Two electrons on a 3-sphere, between two solvable couplings

Two electrons on the surface of a 3-sphere in ℝ⁴ have H = −½(∇₁² + ∇₂²) + V, with V = 1/r along the chord r, for unit radius. For a radius of 1 bohr the energy is E hartree. E is the lowest level of symmetry ³Pᵉ, whose states are functions of r times x₁y₂ − x₂y₁.

Bounds are rounded outwards (lower ones down, upper ones up), and λ's fraction of the way between the solvable couplings is rounded down. Relative errors come from the printed numbers.

Write the state as f(r) times the free state with orbital momenta 1 and 1. On f, H = 3 + K + V, and means ⟨…⟩ have the weight r⁴(4 − r²)^(3/2) on [0, 2]. Here Krᵏ = ¼k(k + 8) rᵏ − k(k + 3) rᵏ⁻². With V = λ/r and ε = E − 3, f = Σcₖrᵏ needs k(k + 3)cₖ = λcₖ₋₁ + [¼(k − 2)(k + 6) − ε]cₖ₋₂, with c₀ = 1.

At λ = 0, f = 1 has ε = 0.

To end at degree 1 the series needs ε = 9/4, and then c₁ = (1/4)λ and c₂ = −9/40 + (1/40)λ². The largest zero of c₂, λ² = 9, λ ≈ 3.000000, gives the nodeless ground state f ≈ 1 + 0.7500r.

ε(λ) is concave, being a minimum of linear functions, and λ = 1 lies at least 0.33333 of the way from 0 to 3.000000, so ε ≥ 0.33333 × 9/4 ≥ 0.749. The two exact states, used as trial states, give the tangents 1 × 0.776070 ≤ 0.7761 and 9/4 − 2 × 0.727649 ≤ 0.7948, whose slopes are their means of 1/r.

At λ = 1 itself, take ε = 0.25, the best from a scan, and stop at degree 1, working with exact coefficients and rounding only for display:
f ≈ 1 + 0.25r
(K + V − 0.25)f ≈ 0.5000r.
Both are positive, so Barta gives ε ≥ 0.25.

⟨Krᵏ⟩ = 0 and ⟨r⟩ = μ = (4096/945)/π ≈ 1.379680 give ⟨r²⟩ = 2. So Barta's unrounded f has ⟨f²⟩ ≈ 1.8148, mean 0.25 + 0.517864 and variance 0.007323. The second level is 5 at λ = 0, and it rises with λ, so Temple subtracts 0.007323/(5 − 0.767864).

Against the estimate ε ≈ 0.76646465 from 14 powers:
method | ε | relative error
chord | ≥ 0.749 | 2.3%
series of degree 1 | ≥ 0.25 | 67%
Temple | ≥ 0.76613 | 0.044%
better tangent | ≤ 0.7761 | 1.3%
mean of Barta's f | ≤ 0.7679 | 0.19%
Hence 3.76613 ≤ E ≤ 3.7679.